Band bottom of a hexagonal array of quantum dots with space group P6̄m2

A particle in the infinite continuum has H = −∇²/(4π²) + V. The cell is spanned by two unit vectors 120° apart and a perpendicular one of length 1.6. With centres in fractional coordinates, V = −1.5 in balls of radius 0.17 centred at (0, 1/2, 1/4), (0, 1/2, 3/4), (1/2, 0, 1/4), (1/2, 0, 3/4), (1/2, 1/2, 1/4) and (1/2, 1/2, 3/4); V = −1.5 in a ball of radius 0.08 centred at (1/3, 2/3, 1/2); and V = 0 elsewhere. Bound its least energy E₀.

Bounds are rounded outwards (lower ones down, upper ones up), and each term in a sum's upper bound is rounded up. Percentage widths come from the printed numbers.

The balls fill f = 6×(4π/3)×0.17³/(1.6×√3/2) ≈ 0.08911 and (4π/3)×0.08³/(1.6×√3/2) ≈ 0.001548 of the cell. So ⟨V⟩ ≈ −0.13599, its variance is σ² ≈ 0.1855, and −1.5 ≤ E₀ ≤ −0.1359. Wave vectors are listed in the reciprocal basis, so exp(2πi G·r) is periodic for integers G = (h, j, l), and |G|² = (4/3)[h² + hj + j² + (75/256)l²]. The ground state is periodic, and every wave but the constant has kinetic energy t = |G|² ≥ 0.390625. Temple's bound fails, since 0.390625 − 1.5 doesn't exceed ⟨V⟩. Capping all those t at 0.390625 lowers H to 0.390625 + V minus 0.390625 times the projector on the constant. So E is a lower bound if 0.390625 + V − E is positive, with harmonic mean at least 0.390625. At E = −1.1554 that mean is 1/(0.08911/0.046025 + 0.001548/0.046025 + 0.909342/1.546025) ≈ 0.39094.

The Fourier coefficients are V(G) = Σ V f F S, where F = 3(sin x − x cos x)/x³ at x = 2π|G| × radius, and S is the mean of exp(−2πi G·r) over the centres. Let w sum |V(G)|² over a set of equivalent G, so that by Parseval the w total σ². Off the constant, H ≥ t − 1.5, so by the Schur complement any E below −1.109375 with Σ w/(t − 1.5 − E) ≤ ⟨V⟩ − E is a lower bound. Try E = −1.1094, with F and w calculated from unrounded values:

G | count | t | x | F | S | w | w/(t − 0.3906) ≤
(0, 0, 1) | 2 | 25/64 | 0.67, 0.31 | 0.956, 0.990 | 0, −1 | 1.05692×10⁻⁵ | 0.42277
(1, 0, 0) | 6 | 4/3 | 1.23, 0.58 | 0.856, 0.967 | −0.333, −0.5 − 0.866i | 0.00927 | 0.00984
(0, 0, 2) | 2 | 1.5625 | 1.34, 0.63 | 0.833, 0.961 | −1, 1 | 0.02380 | 0.02031
(1, 0, 1) | 12 | 331/192 | 1.40, 0.66 | 0.817, 0.957 | 0, 0.5 + 0.866i | 5.93×10⁻⁵ | 0.00005
(1, 0, 2) | 12 | 139/48 | 1.82, 0.86 | 0.706, 0.929 | 0.333, −0.5 − 0.866i | 0.01113 | 0.00445
(0, 0, 3) | 2 | 225/64 | 2.00, 0.94 | 0.652, 0.914 | 0, −1 | 9.00×10⁻⁶ | 0.00001
(1, 1, 0) | 6 | 4 | 2.14, 1.01 | 0.612, 0.903 | −0.333, 1 | 0.00380 | 0.00106
(1, 1, 1) | 12 | 281/64 | 2.24, 1.05 | 0.581, 0.893 | 0, −1 | 5.16×10⁻⁵ | 0.00002

The remaining 0.13737, or 74% of σ², has t ≥ 931/192 and adds at most 0.03082. The total, 0.48933, is under ⟨V⟩ − E ≥ 0.97341, so E₀ ≥ −1.1094, which beats −1.1554.

Now keep all waves below t = Λ, and write [g] for a function's matrix in them. Schur's bound subtracts ([V²] − [V]²)/(Λ − 1.5 − E) from [V]. Capping the kinetic energy at Λ replaces [V] by [1/(Λ + V − E)]⁻¹ − Λ + E, since a positive g is at least [1/g]⁻¹. Either way, E is a lower bound if t plus that matrix has no eigenvalue below E.

waves | Λ | Ritz (upper) | Schur | capped | width/(⟨V⟩ − E₀) | time
1 | 0.391 | −0.13 | −1.28 | −1.16 | 1859% | 4 ms
23 | 2.90 | −0.15 | −0.30 | −0.27 | 217% | 5 ms
43 | 4.39 | −0.166 | −0.235 | −0.225 | 106% | 8 ms
135 | 8.85 | −0.188 | −0.202 | −0.200 | 22% | 42 ms
391 | 52/3 | −0.1909 | −0.1951 | −0.1950 | 7.4% | 0.6 s
989 | 31.1 | −0.1914 | −0.1933 | −0.1933 | 3.4% | 13 s

So −0.1933 ≤ E₀ ≤ −0.1914. The table's percentages take ⟨V⟩ − E₀ as 0.05541. From 135 waves on, the width falls about as Λ^−1.5. The Ritz state has kinetic energy 0.072, and 17% and 0.15% of its weight in the two sets of balls, which fill 8.9% and 0.15%.

Second-order perturbation theory has Σw/t ≈ 0.00003 + 0.00695 + 0.01523 + 0.00003 + 0.00384 + 3×10⁻⁶ + 0.00095 + 0.00001, plus at most 0.02833. Its energy, in [−0.1914, −0.1630], isn't placed on either side of E₀ by these bounds.

At other strengths:

V scaled by | ⟨V⟩ | capped, one wave | E₀ from 391 waves
−1 | 0.1360 | 0.0285 | [0.1018, 0.1037]
0.25 | −0.0340 | −0.1077 | [−0.03695, −0.03676]
1 | −0.1360 | −1.1554 | [−0.1950, −0.1909]
4 | −0.5440 | −5.6471 | [−2.21, −2.07]